Raising a lower bound a few operators at a time: 5 electrons in 6 orbitals of BCl⁺ at 2.35 Å

BCl⁺, with its nuclei 2.35 Å apart along z. We keep 5 electrons in 6 localized ROHF/cc-pVTZ orbitals of the doublet, and freeze the other 16. Filled in the mean field: 1 = s(B), 2 = py(Cl). Half filled: 3 = σ(B–Cl). Empty: 4 = px(B), 5 = py(B), 6 = σ*(B–Cl).

Let a_p and b_p remove an up and a down electron from orbital p, and E_pq = a_p†a_q + b_p†b_q. Then H = Σ h_pq E_pq + ½ Σ (pq|rs) (E_pq E_rs − δ_qr E_ps) is defined by these rounded integrals, with h_pq = h_qp and (pq|rs) = (qp|rs) = (rs|pq). Any others are set to zero. That can drop small repulsion integrals, apart from their mean field, which we add to h. With that and the rounding, this H is only a model of the active space. Energies are in millihartree.
h11 = −2098, h22 = −2145, h33 = −2156, h44 = −1759, h55 = −1757, h66 = −1804, h13 = −155, h16 = −108, h25 = 24, h36 = 64
(11|11) = 479, (11|22) = 238, (11|33) = 296, (11|44) = 458, (11|55) = 458, (11|66) = 448, (22|22) = 527, (22|33) = 433, (22|44) = 215, (22|55) = 219, (22|66) = 269, (33|33) = 460, (33|44) = 267, (33|55) = 267, (33|66) = 322, (44|44) = 476, (44|55) = 427, (44|66) = 414, (55|55) = 476, (55|66) = 414, (66|66) = 451
(12|12) = 4, (13|13) = 51, (14|14) = 92, (15|15) = 92, (16|16) = 82, (23|23) = 25, (25|25) = 11, (26|26) = 7, (34|34) = 11, (35|35) = 11, (36|36) = 68, (45|45) = 24, (46|46) = 23, (56|56) = 23
(11|13) = −43, (11|16) = 35, (11|25) = 27, (11|36) = 68, (22|13) = 72, (22|16) = 19, (22|25) = −43, (22|36) = −89, (33|13) = 61, (33|16) = 13, (33|25) = −23, (33|36) = −71, (44|13) = −53, (44|16) = 26, (44|25) = 25, (44|36) = 66, (55|13) = −53, (55|16) = 26, (55|25) = 30, (55|36) = 66, (66|13) = −25, (66|16) = 29, (66|25) = 17, (66|36) = 53
(12|15) = 12, (12|23) = 7, (12|35) = −3, (12|56) = 4, (13|16) = 31, (13|25) = −13, (13|36) = −48, (14|34) = −25, (14|46) = 9, (15|23) = 2, (15|26) = 4, (15|35) = −25, (15|56) = 9, (16|25) = 5, (16|36) = −10, (23|26) = −9, (23|35) = −2, (23|56) = 4, (24|45) = 3, (25|36) = 20, (26|56) = 2, (34|46) = 6, (35|56) = 6

E₀ is the lowest energy of this finite-basis H for N↑ = 3 up and N↓ = 2 down electrons. Write u_p = a_p†a_p and d_p = b_p†b_p for the occupations. ⟨H⟩ is linear in the moments, the expectation values of normal-ordered products, which make up the reduced density matrices (RDMs). As H is real, we can take the state to be real, so that a product and its adjoint have the same moment. Minimizing ⟨H⟩ over all values of the moments that meet a chosen set of necessary conditions is a semidefinite program, and gives a lower bound (the variational 2-RDM method, or bootstrap).

The N-representability conditions that we impose are:
- Sum rules: ⟨(N↑ − 3)X⟩ = ⟨(N↓ − 2)X⟩ = 0, where X is 1, a_p†a_q or b_p†b_q.
- Box bounds: a product of occupations has a moment between 0 and 1, and any other moment is within ±0.5.
- ⟨A†A⟩ ≥ 0 for each single operator A that is a product of one or two creators or annihilators.
- The square O†O has ⟨O†O⟩ ≥ 0 for every real combination O of the operators in a chosen basis, so that their moment matrix ⟨A†B⟩ is positive semidefinite. It has a block for each way of changing N↑ and N↓: a†a (with b†b and 1), a†b, b†a, aa, ba, bb, a†a†, a†b†, b†b†, a, b, a† and b†. Complete blocks give the P (pair), Q (hole pair) and G (particle–hole) conditions.

This H is small enough to diagonalize, so we do that first. To make a trial state, we take the main kets of the exact lowest state, and optimize and round their amplitudes. This trial state, which we don't normalize, gives an upper bound. In its kets, pq creates the singlet pair a_p†b_q† + a_q†b_p†, pp creates a_p†b_p†, and a lone p creates a_p†.
ψ = 100|11 33 2⟩ − 15|33 44 2⟩ − 15|33 55 2⟩ − 10|33 66 2⟩ − 7|11 66 2⟩ − 6|13 44 2⟩ − 6|13 55 2⟩ − 5|11 33 5⟩ − 4|13 66 2⟩ + 3|11 23 6⟩ − 3|11 44 2⟩ − 3|11 55 2⟩ + 3|22 33 5⟩ − 2|16 33 2⟩
Its energy is U ≈ −7370.669, and its correlation energy, counted from its first ket, is 52. The orbitals hold 1.88, 1.00, 1.97, 0.06, 0.06 and 0.04 electrons, each rounded separately. By the gap we mean U minus the lower bound, and by a gain or loss a rise or fall of the lower bound. We also solve with complete blocks beforehand, and use that bound and E₀ to judge our progress and decide when to stop.

We start with the operators that come nearest to annihilating ψ, those whose ⟨A†A⟩ in ψ is under 0.5 times its average over all states with this number and spin:
Block a†a: all but the constant, u1, u2, u3, a4†a1, a4†a2, a4†a3, a5†a1, a5†a2, a5†a3, a6†a1, a6†a2, a6†a3, d1, b2†b1, b2†b3, d3, b4†b1, b4†b3, b5†b1, b5†b3, b6†b1 and b6†b3
Block a†b: all but a4†b1, a4†b3, a5†b1, a5†b3, a6†b1 and a6†b3
Block b†a: all but b2†a1, b2†a2, b2†a3, b4†a1, b4†a2, b4†a3, b5†a1, b5†a2, b5†a3, b6†a1, b6†a2 and b6†a3
Block aa: all but a2a1, a3a1 and a3a2
Block ba: all but b1a1, b3a1, b1a2, b3a2, b1a3 and b3a3
Block bb: all but b3b1
Block a†a†: all but a4†a5†, a4†a6† and a5†a6†
Block a†b†: all but a4†b2†, a4†b4†, a4†b5†, a4†b6†, a5†b2†, a5†b4†, a5†b5†, a5†b6†, a6†b2†, a6†b4†, a6†b5† and a6†b6†
Block b†b†: all but b2†b4†, b2†b5†, b2†b6†, b4†b5†, b4†b6† and b5†b6†
Block a: a4, a5, a6
Block b: all but b1 and b3
Block a†: a1†, a2†, a3†
Block b†: b1†, b3†
The bound is then −8131.

At each step we look for single operators or small groups that would rule out the current minimizer, and shortlist them, mainly by cheap estimates that use ψ. We try each candidate by solving again, and keep the one that raises the bound most per operator. Those that we show or work through are picked afterwards: the winner, and a sample that favours large gains and violations. Choices are made before rounding, and ties or very near ties are broken arbitrarily. Gains, losses and computed bounds follow from the rounded gaps, so a very small gain or loss shows as zero. Moments, matrix entries, weights and other diagnostics are each rounded from unrounded values, so they can disagree in the last digits, or show as zero when small. Numbers are computed in floating point unless they are called proved. Proved bounds are rounded outwards, and the windows between them come from the printed numbers, as do percentages. By the minimizer we mean the optimal moments, taken near their analytic centre if they aren't unique.

The dual solution is a certificate: it writes ⟨H⟩ as the bound plus nonnegative terms, such as weighted squares. A term's slack is its value in ψ, so the slacks add up to the gap and show where the bound, or ψ, falls short. In a tight certificate, an operator's square can therefore have a large weight only if the operator nearly annihilates ψ. A certificate's split into squares isn't unique, so squares that we quote in different places can come from different splits. In tables, O combines the new operators, and perhaps some already in the basis, so that its square has a negative average at the minimizer.

Step 1. The gap is 760. We try 29 candidates, and show 10.
Terms with most slack, taking at most one from each block: 164(0.5 + ⟨a1†b1†b6a6⟩) has 67; 184(0.5 + ⟨a1†b1†b4a4⟩) has 67.
The off-diagonal moments that lower the minimizer's energy most, relative to ψ, are ⟨u1b3†b6⟩ = −0.5 (0.00 in ψ; coefficient 136 in ⟨H⟩, counting every term with this moment), ⟨a1†b1†b6a6⟩ = −0.5 (−0.09 in ψ; coefficient 164 in ⟨H⟩) and ⟨a1†b1†b4a4⟩ = −0.5 (−0.14 in ψ; coefficient 184 in ⟨H⟩).
add | O | ⟨O†O⟩ | in ψ | gain
u1 | u1 + 0.8 b1†b6 + 0.8 b3†b6 − 0.6 d2 | −1.4 | 0.91 | 112
a4†a1 | a4†a1 + a4†a6 − b3†b4 | −1.5 | 0.82 | 61
a5†a3 | a5†a3 + 0.8 b3†b5 − 0.7 a2†a6 | −1.2 | 0.92 | 56
a5†b1 | a5†b1 − 0.9 a2†b1 − 0.8 a2†b6 | −1.4 | 0.85 | 129
a5†b3 | a1†b2 − a5†b3 | −1.0 | 1.0 | 75
a6†b1 | a6†b1 − 0.9 a2†b5 + 0.9 a3†b6 | −1.4 | 0.87 | 107
a6†b3 | a6†b3 + 0.8 a1†b6 − 0.8 a3†b6 | −1.3 | 0.83 | 104
b1a1 | b1a1 + 0.8 b4a4 + 0.8 b5a5 | −1.4 | 0.56 | 264
b3a2 | b3a2 + 0.9 b6a5 | −0.83 | 1.0 | 47
a4†b4†, a5†b5†, a6†b6† | a1†b1† + 0.9 a3†b3† + 0.7 a4†b4† + 0.7 a5†b5† + 0.6 a6†b6† | −3.1 | 0.81 | 439
We keep b1a1, which takes a pair from s(B).

Step 2. The gap is 496. We try 29 candidates, and show 10.
Off the diagonal, the energy is lowered most by ⟨u1b3†b6⟩ = −0.5 (0.00 in ψ; coefficient 136 in ⟨H⟩), ⟨d1a3†a6⟩ = −0.5 (−0.03 in ψ; coefficient 136 in ⟨H⟩) and ⟨b1†b3⟩ = 0.23 (0.03 in ψ; coefficient −310 in ⟨H⟩).
The minimizer has ⟨u3d3⟩ = 0.08 (0.98 in ψ), ⟨a3†b3†b4a4⟩ = −0.5 (−0.03 in ψ; coefficient 22 in ⟨H⟩), ⟨a3†b3†b2a5⟩ = 0.5 (0.00 in ψ; coefficient −4 in ⟨H⟩), ⟨u4d4⟩ = 0.08, ⟨u5d2⟩ = 0.22 and ⟨a4†b4†b2a5⟩ = 0.02. For O = b3a3 + 0.7 b4a4 − 0.6 b2a5,
⟨O†O⟩ = ⟨u3d3⟩ + 0.49⟨u4d4⟩ + 0.36⟨u5d2⟩ + 1.4⟨a3†b3†b4a4⟩ − 1.2⟨a3†b3†b2a5⟩ − 0.84⟨a4†b4†b2a5⟩ = 0.08 + 0.04 + 0.08 − 0.70 − 0.60 − 0.02 = −1.12, against 0.95 in ψ.
Adding b3a3 would constrain ⟨a3†b3†b6a6⟩, ⟨a3†b3†b4a4⟩, ⟨a3†b3†b5a5⟩ and ⟨a3†b3†b2a5⟩, whose box-bound terms have slack 59 + 10 + 10 + 2 = 81. It gains 105.
Other candidates:
add | O | ⟨O†O⟩ | in ψ | gain
u1 | b3†b6 + 0.8 u1 − 0.6 d2 | −0.70 | 0.61 | 69
a6†a3 | b1†b6 − b3†b6 − 0.9 a6†a3 | −1.1 | 0.64 | 103
a4†b1 | a3†b4 + 0.6 a4†b1 | −0.40 | 0.27 | 22
a5†b3 | a1†b2 − a5†b3 | −1.0 | 1.0 | 78
a6†b3 | a6†b3 + 0.8 a1†b6 − 0.8 a3†b6 | −1.3 | 0.83 | 92
b3a1 | b3a1 + 0.9 b6a1 − 0.8 b4a4 | −1.4 | 0.87 | 80
b3a1, b1a3, b3a3 | b3a3 + b4a4 + b6a6 − 0.7 b3a1 − 0.7 b1a3 | −4.2 | 1.5 | 253
a4†b4†, a5†b5†, a6†b6† | a1†b3† − a3†b3† − 0.7 a5†b5† − 0.6 a4†b4† − 0.6 a6†b6† | −2.5 | 0.92 | 199
a5†b2† | a2†b2† − 0.9 a5†b2† | −1.0 | 0.70 | 31
We keep b3a3, which takes a pair from σ(B–Cl).

Step 3. The gap is 391. We try 25 candidates, and show 9.
Slack in each block or other part of the certificate, leaving out any that rounds to zero: box bounds 237, single operators 42, a†a 7, a†b 8, b†a 12, ba 79, bb 1, a†a† 1, a†b† 4.
Terms with most slack: the square of b6a6 + 0.98 b1a1 + 0.73 b5a5 + 0.72 b4a4 + … with weight 102 has 58; 42⟨u2d3⟩ has 41; the square of b3a2 with weight 42 has 41.
The minimizer has ⟨a2†b3†b6a5⟩ = −0.5 (0.00 in ψ; coefficient 40 in ⟨H⟩), ⟨u2d3⟩ = 0 (0.98 in ψ) and ⟨u5d6⟩ = 0.05. For O = b3a2 + b6a5,
⟨O†O⟩ = ⟨u2d3⟩ + ⟨u5d6⟩ + 2⟨a2†b3†b6a5⟩ = 0.00 + 0.05 − 1.00 = −0.95, against 1.0 in ψ.
Adding b3a2 would constrain ⟨a2†b3†b6a5⟩ and ⟨a2†b3†b2a6⟩, whose box-bound terms have slack 20 + 9 = 29. It gains 48.
Other candidates:
add | O | ⟨O†O⟩ | in ψ | gain
a5†a2 | a1†a6 + a5†a2 + b1†b6 | −1.3 | 1.0 | 64
d1 | a2†a5 + d1 − 0.7 d2 | −0.75 | 0.85 | 66
b4†b3 | a1†a4 − 0.9 b4†b3 | −0.51 | 0.70 | 16
a4†b3 | a1†b4 + 0.9 a4†b3 | −0.65 | 0.70 | 19
a5†b3 | a1†b2 − a5†b3 | −1.0 | 1.0 | 58
b3a1 | b3a1 − 0.9 b4a4 + 0.7 b2a5 | −1.2 | 0.85 | 71
b1a3 | b1a3 − 0.9 b4a4 − 0.9 b6a6 | −1.0 | 0.84 | 78
a5†b5† | a1†b3† − a5†b5† + 0.8 a3†b1† | −0.93 | 0.80 | 51
We keep b1a3, which takes a pair from s(B) and σ(B–Cl).

Step 4. The gap is 313. We try 24 candidates, and show 12.
(a) The minimizer has ⟨a1†b3†b4a4⟩ = 0.5 (0.06 in ψ; coefficient −50 in ⟨H⟩), ⟨a1†b3†b2a5⟩ = −0.5 (0.00 in ψ; coefficient 4 in ⟨H⟩), ⟨u1d3⟩ = 0.30 (0.93 in ψ), ⟨u4d4⟩ = 0.09, ⟨u5d2⟩ = 0.23 and ⟨a4†b4†b2a5⟩ = 0.04. For O = b3a1 − 0.9 b4a4 + 0.7 b2a5,
⟨O†O⟩ = ⟨u1d3⟩ + 0.81⟨u4d4⟩ + 0.49⟨u5d2⟩ − 1.8⟨a1†b3†b4a4⟩ + 1.4⟨a1†b3†b2a5⟩ − 1.26⟨a4†b4†b2a5⟩ = 0.30 + 0.07 + 0.11 − 0.90 − 0.70 − 0.05 = −1.17, against 0.85 in ψ.
Adding b3a1 would constrain ⟨a1†b3†b4a4⟩, ⟨a1†b3†b5a5⟩, ⟨a1†b3†b6a6⟩ and ⟨a1†b3†b2a5⟩, whose box-bound terms have slack 22 + 22 + 9 + 2 = 55. It gains 70.
(b) The minimizer has ⟨d1a2†a5⟩ = −0.5 (−0.05 in ψ; coefficient 54 in ⟨H⟩), ⟨d1d2⟩ = 0.53 (0.00 in ψ), ⟨d1⟩ = 0.60 (0.94 in ψ), ⟨u5⟩ = 0.38, ⟨d2⟩ = 0.70, ⟨u2u5⟩ = 0.03 and ⟨d2a2†a5⟩ = 0.18. For O = a2†a5 + d1 − 0.7 d2,
⟨O†O⟩ = [⟨u5⟩ − ⟨u2u5⟩] + ⟨d1⟩ + 0.49⟨d2⟩ + 2⟨d1a2†a5⟩ − 1.4⟨d2a2†a5⟩ − 1.4⟨d1d2⟩ = 0.35 + 0.60 + 0.34 − 1.00 − 0.25 − 0.74 = −0.70, against 0.85 in ψ.
Adding d1 would constrain ⟨d1a2†a5⟩, whose box-bound term has slack 20. It gains 52.
(c) The minimizer has ⟨u1d2⟩ = 0.69 (0.00 in ψ), ⟨d3⟩ = 0.35 (0.98 in ψ) and ⟨u5d3⟩ = 0.34. For O = a1†b2 − a5†b3,
⟨O†O⟩ = [⟨d2⟩ − ⟨u1d2⟩] + [⟨d3⟩ − ⟨u5d3⟩] + 2⟨a1†b3†b2a5⟩ = 0.01 + 0.01 − 1.00 = −0.98, against 1.0 in ψ.
Adding a5†b3 would constrain ⟨a1†b3†b5a5⟩, ⟨a2†b3†b6a5⟩ and ⟨a1†b3†b2a5⟩, whose box-bound terms have slack 22 + 20 + 2 = 44. It gains 59.
Gains from other candidates: a4†a1 → 20; a5†a2 → 64; a4†b3 → 19; a6†b3 → 17; b2†a2 → 22; b6†a2 → 22; a3a2 → 24; b3a2 → 46; a5†b5† → 28.
We keep b3a1, which takes a pair from s(B) and σ(B–Cl).

Step 5. The gap is 242.6. We try 24 candidates, and show 7.
Terms with most slack: the square of b6a6 + 0.97 b3a3 + 0.69 b1a1 − 0.68 b1a6 + … with weight 69 has 73; 40(0.5 + ⟨a2†a3†a6a5⟩) has 20; 40(0.5 + ⟨a2†b3†b6a5⟩) has 20.
(a) The minimizer has ⟨a2†b3†b6a5⟩ = −0.5 (0.00 in ψ; coefficient 40 in ⟨H⟩), ⟨u2d3⟩ = 0.02 (0.98 in ψ) and ⟨u5d6⟩ = 0.02. For O = b3a2 + b6a5,
⟨O†O⟩ = ⟨u2d3⟩ + ⟨u5d6⟩ + 2⟨a2†b3†b6a5⟩ = 0.02 + 0.02 − 1.00 = −0.96, against 1.0 in ψ.
Adding b3a2 gains 45.7.
(b) The minimizer has ⟨a1†a2†a6a5⟩ = 0.5 (0.00 in ψ; coefficient −2 in ⟨H⟩), ⟨a2†b1†b6a5⟩ = −0.5 (0.00 in ψ; coefficient 10 in ⟨H⟩), ⟨u2⟩ = 0.60 (1.00 in ψ), ⟨u6⟩ = 0.27, ⟨d6⟩ = 0.11, ⟨u1u6⟩ = 0.15, ⟨u2u5⟩ = 0.00, ⟨d1d6⟩ = 0 and ⟨a1†b6†b1a6⟩ = −0.01. For O = a1†a6 + a5†a2 + b1†b6,
⟨O†O⟩ = [⟨u6⟩ − ⟨u1u6⟩] + [⟨u2⟩ − ⟨u2u5⟩] + [⟨d6⟩ − ⟨d1d6⟩] − 2⟨a1†a2†a6a5⟩ + 2⟨a1†b6†b1a6⟩ + 2⟨a2†b1†b6a5⟩ = 0.12 + 0.60 + 0.11 − 1.00 − 0.02 − 1.00 = −1.19, against 1.0 in ψ.
Adding a5†a2 gains 63.6.
Gains from other candidates: a6†a2 → 29.9; a6†a3 → 22.4; b2†b1 → 5.6; a5†b3 → 37.5; b3b1 → 5.6.
We keep a5†a2, which moves an electron from py(Cl) to py(B).

Step 6. The gap is 179.0. We try 25 candidates, and show 14.
Terms with most slack: the square of b6a6 + 0.83 b3a3 + 0.73 b1a1 + 0.53 b5a5 + … with weight 80 has 66.
(a) The minimizer has ⟨d1a2†a5⟩ = −0.33 (−0.05 in ψ; coefficient 54 in ⟨H⟩), ⟨d1d2⟩ = 0.52 (0.00 in ψ), ⟨d1⟩ = 0.63 (0.94 in ψ), ⟨u2⟩ = 0.63, ⟨u5⟩ = 0.34, ⟨d2⟩ = 0.66, ⟨u2u5⟩ = 0.00 and ⟨d2a2†a5⟩ = 0.05. For O = d1 + 0.8 a2†a5 − 0.7 d2 + 0.5 a5†a2,
⟨O†O⟩ = ⟨d1⟩ + 0.64[⟨u5⟩ − ⟨u2u5⟩] + 0.49⟨d2⟩ + 0.25[⟨u2⟩ − ⟨u2u5⟩] + 2.6⟨d1a2†a5⟩ − 1.4⟨d1d2⟩ − 1.82⟨d2a2†a5⟩ = 1.33 (diagonal) − 1.68 (cross terms) = −0.35, against 1.1 in ψ.
Adding d1 gains 28.2.
(b) The minimizer has ⟨a2†b3†b2a6⟩ = 0.5 (0.03 in ψ; coefficient −18 in ⟨H⟩), ⟨d3⟩ = 0.36 (0.98 in ψ), ⟨u6⟩ = 0.29, ⟨u2u6⟩ = 0.19 and ⟨d2d3⟩ = 0.04. For O = a2†a6 − 0.8 b2†b3,
⟨O†O⟩ = [⟨u6⟩ − ⟨u2u6⟩] + 0.64[⟨d3⟩ − ⟨d2d3⟩] − 1.6⟨a2†b3†b2a6⟩ = 0.10 + 0.20 − 0.80 = −0.50, against 0.59 in ψ.
Adding b2†b3 gains 12.9.
(c) The minimizer has ⟨u2d3⟩ = 0.05 (0.98 in ψ) and ⟨u6d2⟩ = 0.24. For O = a2†b3† − 0.8 a6†b2†,
⟨O†O⟩ = [1 − ⟨u2⟩ − ⟨d3⟩ + ⟨u2d3⟩] + 0.64[1 − ⟨u6⟩ − ⟨d2⟩ + ⟨u6d2⟩] − 1.6⟨a2†b3†b2a6⟩ = 0.06 + 0.19 − 0.80 = −0.55, against 0.58 in ψ.
Adding a6†b2† gains 9.2.
Gains from other candidates: u2 → 5.7; a5†a1 → 3.0; b2†b1 → 5.9; d3 → 18.8; b5†b1 → 7.1; b5†b3 → 4.0; a5†b3 → 3.4; a6†b3 → 6.7; b5†a2 → 4.1; b3a2 → 10.5; b3b1 → 5.4.
We keep d1, which counts the down electrons in s(B).

Step 7. The gap is 150.8. We try 27 candidates, and show 8.
Slack by part: box bounds 17, a†a 30, a†b 9, b†a 9, aa 1, ba 79, bb 1, a†a† 1, a†b† 4.
Off the diagonal, the energy is lowered most by ⟨u2a3†a6⟩ = 0.18 (−0.03 in ψ; coefficient −160 in ⟨H⟩), ⟨d3a3†a6⟩ = 0.19 (−0.03 in ψ; coefficient −142 in ⟨H⟩), ⟨b1†b3⟩ = 0.11 (0.03 in ψ; coefficient −310 in ⟨H⟩) and ⟨u2b3†b6⟩ = 0.14 (0.00 in ψ; coefficient −178 in ⟨H⟩).
add | O | ⟨O†O⟩ | in ψ | gain
u1, u2, d3 | u1 − 0.6 u2 + 0.6 a3†a6 − 0.6 d2 − 0.6 d3 | −0.38 | 0.13 | 97.9
u2 | u2 − d1 − 0.7 a3†a6 − 0.6 u6 + 0.5 d2 | −0.42 | 0.062 | 65.8
a6†a2 | b1†b5 + 0.7 a6†a2 | −0.35 | 0.50 | 8.5
b2†b3 | b2†b3 − 0.9 a2†a6 + 0.9 b1†b5 | −1.2 | 1.0 | 12.1
a5†b3 | a1†b2 − 0.6 a5†b3 | −0.22 | 0.35 | 4.4
b2†a2 | b3†a6 + 0.7 b2†a2 | −0.36 | 0.46 | 7.1
b5†a2 | b1†a6 − 0.7 b5†a2 | −0.20 | 0.49 | 3.3
b3a2 | b3a2 − b2a6 | −0.57 | 0.93 | 11.0
We keep u2, which counts the up electrons in py(Cl). To see why d1 and u2 go together, note that d1|11 33 2⟩ = u2|11 33 2⟩. So this ket of ψ is annihilated by d1 − u2. Its square averages to 0.063 in ψ, against 0.94 for d1 alone. The new certificate has u2 in the square of d1 − 0.96 u2 + 0.86 d4 + 0.61 b3†b6 + …, with weight 129, and its cross terms with u2 supply −151 of the coefficient −178 of ⟨u2b3†b6⟩ in ⟨H⟩.

Step 8. The gap is 85.0. We try 24 candidates, and show 10.
Slack by part: box bounds 18, a†a 12, a†b 9, b†a 6, ba 38, bb 1, a†b† 1.
Terms with most slack: the square of b6a6 + 0.58 b1a1 + 0.53 b5a5 + 0.51 b4a4 + … with weight 181 has 26; 18(0.5 − ⟨a2†b3†b2a6⟩) has 9.
(a) The minimizer has ⟨u3⟩ = 0.76 (0.98 in ψ) and ⟨d1⟩ = 0.77 (0.94 in ψ). For A = u3, B = d1, C = b3†b6 and D = u5,
⟨A†A⟩ = ⟨u3⟩ = 0.762
⟨A†B⟩ = ⟨u3d1⟩ = 0.731, ⟨B†B⟩ = ⟨d1⟩ = 0.769
⟨A†C⟩ = ⟨u3b3†b6⟩ = 0.059, ⟨B†C⟩ = ⟨d1b3†b6⟩ = −0.007, ⟨C†C⟩ = ⟨d6⟩ − ⟨d3d6⟩ = 0.096
⟨A†D⟩ = ⟨u3u5⟩ = 0.108, ⟨B†D⟩ = ⟨u5d1⟩ = 0.023, ⟨C†D⟩ = ⟨u5b3†b6⟩ = −0.037, ⟨D†D⟩ = ⟨u5⟩ = 0.153
So O = A − 0.9B − 0.8C − 0.7D has ⟨O†O⟩ = −0.063, against 0.059 in ψ.
Adding u3 gains 24.5.
(b) The minimizer has ⟨b1†b3†b5b2⟩ = 0.5 (0.00 in ψ; coefficient −10 in ⟨H⟩), ⟨d1d2⟩ = 0.37 (0.00 in ψ), ⟨d3⟩ = 0.50 (0.98 in ψ), ⟨d2⟩ = 0.52 and ⟨d3d5⟩ = 0.04. For O = b1†b2 − 0.7 b5†b3,
⟨O†O⟩ = [⟨d2⟩ − ⟨d1d2⟩] + 0.49[⟨d3⟩ − ⟨d3d5⟩] − 1.4⟨b1†b3†b5b2⟩ = 0.15 + 0.23 − 0.70 = −0.32, against 0.47 in ψ.
Adding b5†b3 gains 3.3.
(c) The minimizer has ⟨d1d3⟩ = 0.34 (0.92 in ψ) and ⟨d2d5⟩ = 0.00. For O = b5b2 − 0.7 b3b1,
⟨O†O⟩ = ⟨d2d5⟩ + 0.49⟨d1d3⟩ − 1.4⟨b1†b3†b5b2⟩ = 0.00 + 0.17 − 0.70 = −0.53, against 0.45 in ψ.
Adding b3b1 gains 5.0.
Gains from other candidates: a5†a1 → 2.8; a6†a2 → 4.5; b2†b3 → 11.9; b5†b1 → 6.3; a5†b1 → 2.7; a6†b3 → 9.0; a6†b2† → 8.2.
We keep u3, which counts the up electrons in σ(B–Cl). Note that d1|11 33 2⟩ = u3|11 33 2⟩. So this ket of ψ is annihilated by d1 − u3. Its square averages to 0.059 in ψ, against 0.94 for d1 alone. The new certificate has u3 in the square of d1 + 0.69 a3†a6 + 0.62 d6 + 0.6 b3†b6 − 0.52 u3 + …, with weight 211, and its cross terms with u3 supply −133 of the coefficient −142 of ⟨u3b3†b6⟩ in ⟨H⟩.

Step 9. The gap is 60.5. We try 24 candidates, and show 10.
Terms with most slack: the square of b6a6 + 0.42 b1a1 + 0.4 b5a5 + 0.37 b4a4 + … with weight 249 has 16; 18(0.5 − ⟨a2†b3†b2a6⟩) has 9.
Off the diagonal, the energy is lowered most by ⟨b1†b3⟩ = 0.10 (0.03 in ψ; coefficient −310 in ⟨H⟩), ⟨a1†b1†b6a6⟩ = −0.18 (−0.09 in ψ; coefficient 164 in ⟨H⟩) and ⟨a3†b1†b3a6⟩ = 0.13 (0.00 in ψ; coefficient −96 in ⟨H⟩).
add | O | ⟨O†O⟩ | in ψ | gain
a6†a2 | b1†b5 + 0.5 a6†a2 | −0.25 | 0.27 | 2.9
b2†b3 | a2†a6 − 0.6 b2†b3 | −0.39 | 0.32 | 11.8
b5†b1 | a2†a6 + 0.5 b5†b1 | −0.27 | 0.23 | 6.1
b6†b3 | a2†a5 + 0.3 b6†b3 | −0.045 | 0.090 | 5.1
a6†b3 | a2†b2 + 0.6 a6†b3 | −0.36 | 0.32 | 8.0
b2†a2 | b3†a6 + 0.6 b2†a2 | −0.32 | 0.33 | 5.8
b3a2 | b2a6 − 0.6 b3a2 | −0.35 | 0.32 | 7.7
b3b1 | b5b2 − 0.6 b3b1 | −0.42 | 0.33 | 4.9
a6†b2† | a2†b3† − 0.6 a6†b2† | −0.37 | 0.32 | 8.1
b2†b5† | b1†b3† − 0.6 b2†b5† | −0.35 | 0.35 | 3.6
We keep b2†b3, which moves an electron from σ(B–Cl) to py(Cl).

Step 10. The gap is 48.7. We try 24 candidates, and show 7.
add | O | ⟨O†O⟩ | in ψ | gain
1 | u6 − 0.7 d6 + 0.6 u3 + 0.4 u2 − 0.3 b3†b6 − 1 | −0.023 | 0.0064 | 8.2
u1 | u6 − 0.8 u1 + 0.8 d1 − 0.8 d6 − 0.4 b3†b6 | −0.050 | 0.015 | 8.2
a4†a1 | b1†b4 + 0.2 a4†a1 | −0.016 | 0.0062 | 0.7
b5†b1 | a2†a6 + 0.5 b5†b1 | −0.26 | 0.23 | 3.8
a6†b1 | a2†b5 − 0.5 a6†b1 | −0.28 | 0.23 | 4.6
b5†a2 | b1†a6 − 0.5 b5†a2 | −0.19 | 0.25 | 3.0
b1a2 | b5a6 + 0.5 b1a2 | −0.28 | 0.23 | 3.7
We keep the constant.

Step 11. The gap is 40.5. We try 24 candidates, and show 8.
Off the diagonal, the energy is lowered most by ⟨b1†b3⟩ = 0.09 (0.03 in ψ; coefficient −310 in ⟨H⟩), ⟨a1†b1†b6a6⟩ = −0.17 (−0.09 in ψ; coefficient 164 in ⟨H⟩), ⟨a3†b1†b3a6⟩ = 0.11 (0.00 in ψ; coefficient −96 in ⟨H⟩) and ⟨a3†b3†b6a6⟩ = −0.12 (−0.06 in ψ; coefficient 136 in ⟨H⟩).
add | O | ⟨O†O⟩ | in ψ | gain
a6†a2 | b1†b5 + 0.5 a6†a2 | −0.25 | 0.27 | 3.1
a6†a3 | b3†b6 − 0.5 b1†b3 + 0.3 d5 + 0.2 a5†a2 + 0.2 a6†a3 − 0.1 b3†b1 | −0.012 | 0.072 | 5.1
b5†b1 | a2†a6 + 0.5 b5†b1 | −0.27 | 0.23 | 5.0
b6†b3 | a2†a5 + 0.3 b6†b3 | −0.030 | 0.090 | 4.7
a6†b1 | a2†b5 − 0.5 a6†b1 | −0.27 | 0.23 | 4.0
a6†b3 | a3†b6 + 0.6 a1†b6 + 0.6 a3†b3 − 0.5 a2†b2 − 0.3 a6†b3 | −0.020 | 0.053 | 0.4
b1a2 | b5a6 + 0.5 b1a2 | −0.27 | 0.23 | 3.9
a6†b5† | a2†b1† + 0.5 a6†b5† | −0.25 | 0.24 | 2.9
We keep a6†a3, which moves an electron from σ(B–Cl) to σ*(B–Cl).

Step 12. The gap is 35.4. We try 24 candidates.
Terms with most slack: the square of b6a6 + 0.55 b5a5 + 0.46 b4a4 + 0.44 b1a1 + … with weight 241 has 9; the square of u2 − 0.9 d1 + 0.88 u3 − 0.99 + … with weight 187 has 8; 8.0(0.5 + ⟨a2†b1†b5a6⟩) has 4.0.
As a check, we then solve for each operator not yet in block a†a, with these gains: u1 → 0.0; a4†a1 → 0.4; a4†a2 → 0.0; a4†a3 → 0.0; a5†a1 → 1.9; a5†a3 → 0.1; a6†a1 → 3.0; a6†a2 → 3.1; b2†b1 → 0.2; d3 → 0.0; b4†b1 → 0.3; b4†b3 → 0.0; b5†b1 → 5.2; b5†b3 → 0.0; b6†b1 → 3.0; b6†b3 → 4.1.
And for each not yet in block a†b: a4†b1 → 0.2; a4†b3 → 0.0; a5†b1 → 0.6; a5†b3 → 1.2; a6†b1 → 4.3; a6†b3 → 0.4.
And for each not yet in block a†b†: a4†b2† → 0.0; a4†b4† → 0.1; a4†b5† → 0.0; a4†b6† → 0.0; a5†b2† → 0.2; a5†b4† → 0.0; a5†b5† → 0.2; a5†b6† → 0.3; a6†b2† → 0.0; a6†b4† → 0.0; a6†b5† → 2.8; a6†b6† → 0.8.
The best of these is also the best of our candidates. We keep b5†b1, which moves an electron from s(B) to py(B). Note that a1†a5|33 55 2⟩ = b5†b1|11 33 2⟩. These kets have amplitudes −15 and 100 in ψ, so they cancel in a1†a5 + 0.15 b5†b1. Its square averages to 0.0045 in ψ, against 0.025 for a1†a5 alone. The new certificate has b5†b1 in the square of a1†a5 + 0.39 b1†b5 − 0.24 a3†a5 + 0.23 a2†a6 + 0.23 b5†b1 + …, with weight 76, and its cross terms with b5†b1 supply all of the coefficient 8 of ⟨a2†b1†b5a6⟩ in ⟨H⟩.

Step 13. The gap is 30.2. We try 31 candidates, and show 7.
Slack by part: a†a 15.2, a†b 1.2, b†a 0.5, ba 11.4, bb 0.4, a†a† 0.2, a†b† 1.3.
Off the diagonal, the energy is lowered most by ⟨a1†b1†b6a6⟩ = −0.18 (−0.09 in ψ; coefficient 164 in ⟨H⟩), ⟨b1†b3⟩ = 0.07 (0.03 in ψ; coefficient −310 in ⟨H⟩) and ⟨u2a3†a6⟩ = 0.03 (−0.03 in ψ; coefficient −160 in ⟨H⟩).
add | O | ⟨O†O⟩ | in ψ | gain
a5†a1 | b1†b5 + 0.6 b1†b2 + 0.2 a5†a1 + 0.2 b3†b2 | −0.029 | 0.0048 | 1.9
a6†a1 | b1†b6 + 0.4 b1†b3 + 0.2 a6†a1 − 0.2 d2 | −0.018 | 0.021 | 2.9
b6†b1 | a1†a6 + 0.6 a2†a5 + 0.2 b6†b1 | −0.031 | 0.013 | 3.1
b6†b3 | a2†a5 − 0.2 d2 + 0.2 b6†b3 | −0.026 | 0.041 | 4.2
b3a2 | b6a5 + 0.2 b3a2 | −0.032 | 0.039 | 1.1
a4†b4†, a5†b5†, a6†b6† | a1†b1† + 0.2 a4†b4† + 0.2 a5†b5† + 0.2 a6†b6† | −0.049 | 0.026 | 7.8
a5†b5† | a1†b1† + 0.3 a2†b5† + 0.3 a6†b1† + 0.2 a5†b5† + 0.2 a6†b3† | −0.0042 | 0.038 | 0.2
We keep b6†b3, which moves an electron from σ(B–Cl) to σ*(B–Cl).

Step 14. The gap is 26.01. We try 31 candidates, and show 11.
Terms with most slack: the square of b6a6 + 0.57 b4a4 + 0.5 b5a5 + 0.44 b1a1 + … with weight 238 has 7; the square of u2 − 0.95 d1 + 0.89 u3 − 0.93 + … with weight 198 has 7.
(a) The minimizer has ⟨a1†b1†b6a6⟩ = −0.178 (−0.09 in ψ; coefficient 164 in ⟨H⟩), ⟨a2†b1†b6a5⟩ = −0.093 (0.00 in ψ; coefficient 10 in ⟨H⟩), ⟨u1⟩ = 0.94, ⟨u2⟩ = 0.96, ⟨d6⟩ = 0.046, ⟨u1u6⟩ = 0.04, ⟨u2u5⟩ = 0.04, ⟨d1d6⟩ = 0.016 and ⟨a1†a5†a6a2⟩ = 0.01. For O = b1†b6 + 0.2 a6†a1 + 0.1 a5†a2,
⟨O†O⟩ = [⟨d6⟩ − ⟨d1d6⟩] + 0.04[⟨u1⟩ − ⟨u1u6⟩] + 0.01[⟨u2⟩ − ⟨u2u5⟩] + 0.4⟨a1†b1†b6a6⟩ + 0.2⟨a2†b1†b6a5⟩ − 0.04⟨a1†a5†a6a2⟩ = 0.0300 + 0.0360 + 0.0092 − 0.0712 − 0.0186 − 0.0004 = −0.0150, against 0.021 in ψ.
Adding a6†a1 gains 2.87.
(b) The minimizer has ⟨u1d2⟩ = 0.28 (0.00 in ψ). For A = a1†b2 and B = a5†b1,
⟨A†A⟩ = ⟨d2⟩ − ⟨u1d2⟩ = 0.0083
⟨A†B⟩ = −⟨a1†b1†b2a5⟩ = 0.116, ⟨B†B⟩ = ⟨d1⟩ − ⟨u5d1⟩ = 0.90
So O = A − 0.1B has ⟨O†O⟩ = −0.0059, against 0.0046 in ψ.
Adding a5†b1 gains 0.50.
(c) The minimizer has ⟨u1u6⟩ = 0.041 (0.008 in ψ), ⟨u5⟩ = 0.055, ⟨u6⟩ = 0.061, ⟨d1⟩ = 0.92, ⟨u2u5⟩ = 0.035 and ⟨a1†a5†a6a2⟩ = 0.010. For O = a1†a6 + 0.7 a2†a5 + 0.3 b6†b1,
⟨O†O⟩ = [⟨u6⟩ − ⟨u1u6⟩] + 0.49[⟨u5⟩ − ⟨u2u5⟩] + 0.09[⟨d1⟩ − ⟨d1d6⟩] − 1.4⟨a1†a5†a6a2⟩ + 0.6⟨a1†b1†b6a6⟩ + 0.42⟨a2†b1†b6a5⟩ = 0.020 + 0.010 + 0.081 − 0.014 − 0.107 − 0.039 = −0.049, against 0.042 in ψ.
Adding b6†b1 gains 4.12.
Gains from other candidates: b4†b1 → 0.67; b5†b3 → 0.50; a5†b3 → 0.31; a6†b1 → 1.07; a6†b3 → 0.31; b6†a1 → 0.71; a4†b4†, a5†b5† and a6†b6† → 8.38; a4†b4† and a6†b6† → 2.52.
We keep b6†b1, which moves an electron from s(B) to σ*(B–Cl). Note that a1†a6|33 66 2⟩ = b6†b1|11 33 2⟩. These kets have amplitudes −10 and 100 in ψ, so they cancel in a1†a6 + 0.1 b6†b1. Its square averages to 0.0020 in ψ, against 0.011 for a1†a6 alone. The new certificate has b6†b1 in the square of a1†a6 + 0.49 b1†b6 + 0.23 a1†a3 + 0.17 b6†b1 + …, with weight 172, and its cross terms with b6†b1 supply 59 of the coefficient 164 of ⟨a1†b1†b6a6⟩ in ⟨H⟩.

Step 15. The gap is 21.89. We try 31 candidates, and show 13.
(a) The minimizer has ⟨d1d2⟩ = 0.22 (0.00 in ψ) and ⟨d1b2†b5⟩ = 0.030 (0.000 in ψ; coefficient 30 in ⟨H⟩). For A = b1†b5, B = b1†b2 and C = a5†a1,
⟨A†A⟩ = ⟨d5⟩ − ⟨d1d5⟩ = 0.029
⟨A†B⟩ = ⟨b2†b5⟩ − ⟨d1b2†b5⟩ = 0.005, ⟨B†B⟩ = ⟨d2⟩ − ⟨d1d2⟩ = 0.022
⟨A†C⟩ = ⟨a1†b1†b5a5⟩ = −0.170, ⟨B†C⟩ = ⟨a1†b1†b2a5⟩ = −0.118, ⟨C†C⟩ = ⟨u1⟩ − ⟨u1u5⟩ = 0.92
So O = A + 0.8B + 0.3C has ⟨O†O⟩ = −0.025, against 0.019 in ψ.
Adding a5†a1 gains 1.87.
(b) The minimizer has ⟨d3⟩ = 0.70 (0.98 in ψ) and ⟨a1†b1†b6a6⟩ = −0.15 (−0.09 in ψ; coefficient 164 in ⟨H⟩). For A = b1†b6, B = b1†b3, C = a6†a1 and D = d2,
⟨A†A⟩ = ⟨d6⟩ − ⟨d1d6⟩ = 0.0195
⟨A†B⟩ = ⟨b3†b6⟩ − ⟨d1b3†b6⟩ = −0.008, ⟨B†B⟩ = ⟨d3⟩ − ⟨d1d3⟩ = 0.052
⟨A†C⟩ = ⟨a1†b1†b6a6⟩ = −0.145, ⟨B†C⟩ = ⟨a1†b1†b3a6⟩ = −0.026, ⟨C†C⟩ = ⟨u1⟩ − ⟨u1u6⟩ = 0.92
⟨A†D⟩ = ⟨d2b1†b6⟩ = 0.035, ⟨B†D⟩ = ⟨d2b1†b3⟩ = 0.035, ⟨C†D⟩ = ⟨d2a1†a6⟩ = −0.03, ⟨D†D⟩ = ⟨d2⟩ = 0.24
So O = A + 0.3B + 0.2C − 0.2D has ⟨O†O⟩ = −0.011, against 0.017 in ψ.
Adding a6†a1 gains 1.90.
Gains from other candidates: b4†b1 → 0.66; a4†b1 → 0.69; a5†b1 → 0.32; a6†b3 → 0.35; b6†a1 → 0.02; b3a2 → 0.21; a4†b4†, a5†b5† and a6†b6† → 5.04; a5†b2† → 0.41; a5†b5† → 0.08; a6†b2† → 0.14; a6†b6† → 0.36.
We keep a6†a1, which moves an electron from s(B) to σ*(B–Cl). Note that b1†b6|33 66 2⟩ = a6†a1|11 33 2⟩. These kets have amplitudes −10 and 100 in ψ, so they cancel in b1†b6 + 0.1 a6†a1. Its square averages to 0.0020 in ψ, against 0.011 for b1†b6 alone. The new certificate has a6†a1 in the square of b1†b6 + 0.78 a1†a6 + 0.33 b1†b3 + 0.14 a6†a1 + …, with weight 131, and its cross terms with a6†a1 supply 36 of the coefficient 164 of ⟨a1†b1†b6a6⟩ in ⟨H⟩.

Step 16. The gap is 19.99. We try 31 candidates, and show 8.
Off the diagonal, the energy is lowered most by ⟨b1†b3⟩ = 0.052 (0.026 in ψ; coefficient −310 in ⟨H⟩), ⟨a1†b1†b4a4⟩ = −0.18 (−0.14 in ψ; coefficient 184 in ⟨H⟩), ⟨a1†b1†b5a5⟩ = −0.173 (−0.138 in ψ; coefficient 184 in ⟨H⟩) and ⟨a1†b1†b6a6⟩ = −0.127 (−0.092 in ψ; coefficient 164 in ⟨H⟩).
add | O | ⟨O†O⟩ | in ψ | gain
a5†a1 | b1†b5 + 0.6 b1†b2 + 0.3 a5†a1 + 0.2 b3†b2 | −0.028 | 0.020 | 1.65
a4†b1 | a1†b4 − 0.2 a4†b1 | −0.016 | 0.0062 | 0.57
a5†b1 | a1†b5 + 0.7 a1†b2 + 0.6 a3†b2 − 0.3 a5†b1 | −0.032 | 0.020 | 0.20
a5†b3 | a2†b6 + 0.4 a2†b3 − 0.1 a5†b3 | −0.0070 | 0.0063 | 0.28
b4†a1 | b1†a4 − 0.2 b4†a1 | −0.0083 | 0.0062 | 0.19
b3a2 | b6a5 + 0.4 b3a5 + 0.1 b3a2 | −0.0049 | 0.010 | 0.11
a4†b4†, a5†b2† | a1†b1† − 0.5 a3†b3† + 0.2 a4†b4† + 0.2 a5†b2† | −0.013 | 0.055 | 0.53
a4†b4†, a5†b5†, a6†b6† | a1†b1† + 0.2 a4†b4† + 0.2 a5†b5† + 0.1 a6†b6† | −0.033 | 0.014 | 4.08
We keep a5†a1, which moves an electron from s(B) to py(B).

Steps 17 to 23, showing only what we keep:
step | gap | add | O | ⟨O†O⟩ | in ψ | gain
17 | 18.34 | a4†b4†, a5†b2†, a5†b5†, a6†b6† | a1†b1† + 0.2 a4†b4† + 0.2 a5†b5† + 0.1 a5†b2† + 0.1 a6†b6† | −0.037 | 0.018 | 5.10
18 | 13.24 | a5†a3 | b1†b5 + 0.4 a2†a6 + 0.2 a5†a1 − 0.1 a5†a3 + 0.1 b3†b2 | −0.0059 | 0.0041 | 0.47
19 | 12.77 | a5†b6†, a6†b2† | a2†b3† + 0.1 a5†b6† − 0.1 a6†b2† | −0.0077 | 0.015 | 0.59
20 | 12.18 | b1a2 | b6a5 + 0.8 b5a6 + 0.1 b1a2 | −0.0049 | 0.0094 | 0.25
21 | 11.93 | b5†b3 | a1†a5 + 0.4 b1†b2 + 0.2 b5†b1 − 0.1 b5†b3 + 0.1 b6†b2 | −0.0044 | 0.0051 | 0.23
22 | 11.70 | a6†b3 | a3†b6 − 0.5 a2†b2 − 0.5 a5†b5 − 0.15 a6†b3 | −0.0057 | 0.0065 | 0.22
23 | 11.48 | a4†a1, a4†a3 | b1†b4 + 0.2 a4†a1 − 0.1 a4†a3 | −0.0073 | 0.0041 | 0.42

With 28 operators added, the bound is −7381.73 and the gap is 11.06. We stop here, because little is left to gain in this way.

Gains from completing one block: a†a → 0.57; a†b → 0.45; b†a → 0.04; aa → 0.00; ba → 0.01; bb → 0.05; a†a† → 0.04; a†b† → 0.02; b†b† → 0.00.
Completing every block, which gives all of P, Q and G, would leave a gap of 9.96. Adding the T1 and T2 conditions as well, ⟨O†O + OO†⟩ ≥ 0 for every cubic O, would leave 1.219.

To see which of the first 18 choices still matter, we take each out of the final basis in turn:
operators | gain when added | loss if removed now
b1a1 | 264 | 11.36
b3a3 | 105 | 2.27
b1a3 | 78 | 2.49
b3a1 | 70 | 2.74
a5†a2 | 63.6 | 3.34
d1 | 28.2 | 73.0
u2 | 65.8 | 28.4
u3 | 24.5 | 21.5
b2†b3 | 11.8 | 0.83
1 | 8.2 | 4.38
a6†a3 | 5.1 | 3.73
b5†b1 | 5.2 | 0.69
b6†b3 | 4.2 | 3.82
b6†b1 | 4.12 | 0.69
a6†a1 | 1.90 | 0.72
a5†a1 | 1.65 | 1.28
a4†b4†, a5†b2†, a5†b5†, a6†b6† | 5.10 | 4.16
a5†a3 | 0.47 | 0.63

The sum-of-squares certificate for the conditions that we chose, rounded to rational numbers and verified in exact arithmetic, proves E₀ ≥ −7381.73. These are some of its main squares:
weight | operator | slack
215 | d1 + 0.79 d5 + 0.75 d4 − 0.65 u3 + … | 3.2
206 | b4a4 + 0.22 b1a1 + 0.15 b5a5 + 0.1 b6a6 + … | 0.4
195 | a1†b1† + 0.16 a5†b5† + 0.16 a4†b4† + 0.14 a6†b6† + … | 1.5
171 | b6a6 + 0.21 b5a5 + 0.21 b6a1 + 0.18 b1a1 + … | 1.0
113 | b1†b5 + 0.27 a1†a5 − 0.24 a3†a5 + 0.21 a5†a6 + … | 0.3
103 | b5a5 − 0.18 b1a6 + 0.17 b1a1 + 0.08 b2a5 + … | 0.2
Since b6a6 takes an electron from the nearly empty σ*(B–Cl), it nearly annihilates ψ, and its square averages to only 0.017 there.

With the trial state, we have proved −7381.73 ≤ E₀ ≤ −7370.66, a window of 11.07, or 21% of ψ's correlation energy. Our earlier diagonalization gave E₀ ≈ −7371.75, so the lower bound is off by 9.98 and the upper by 1.09.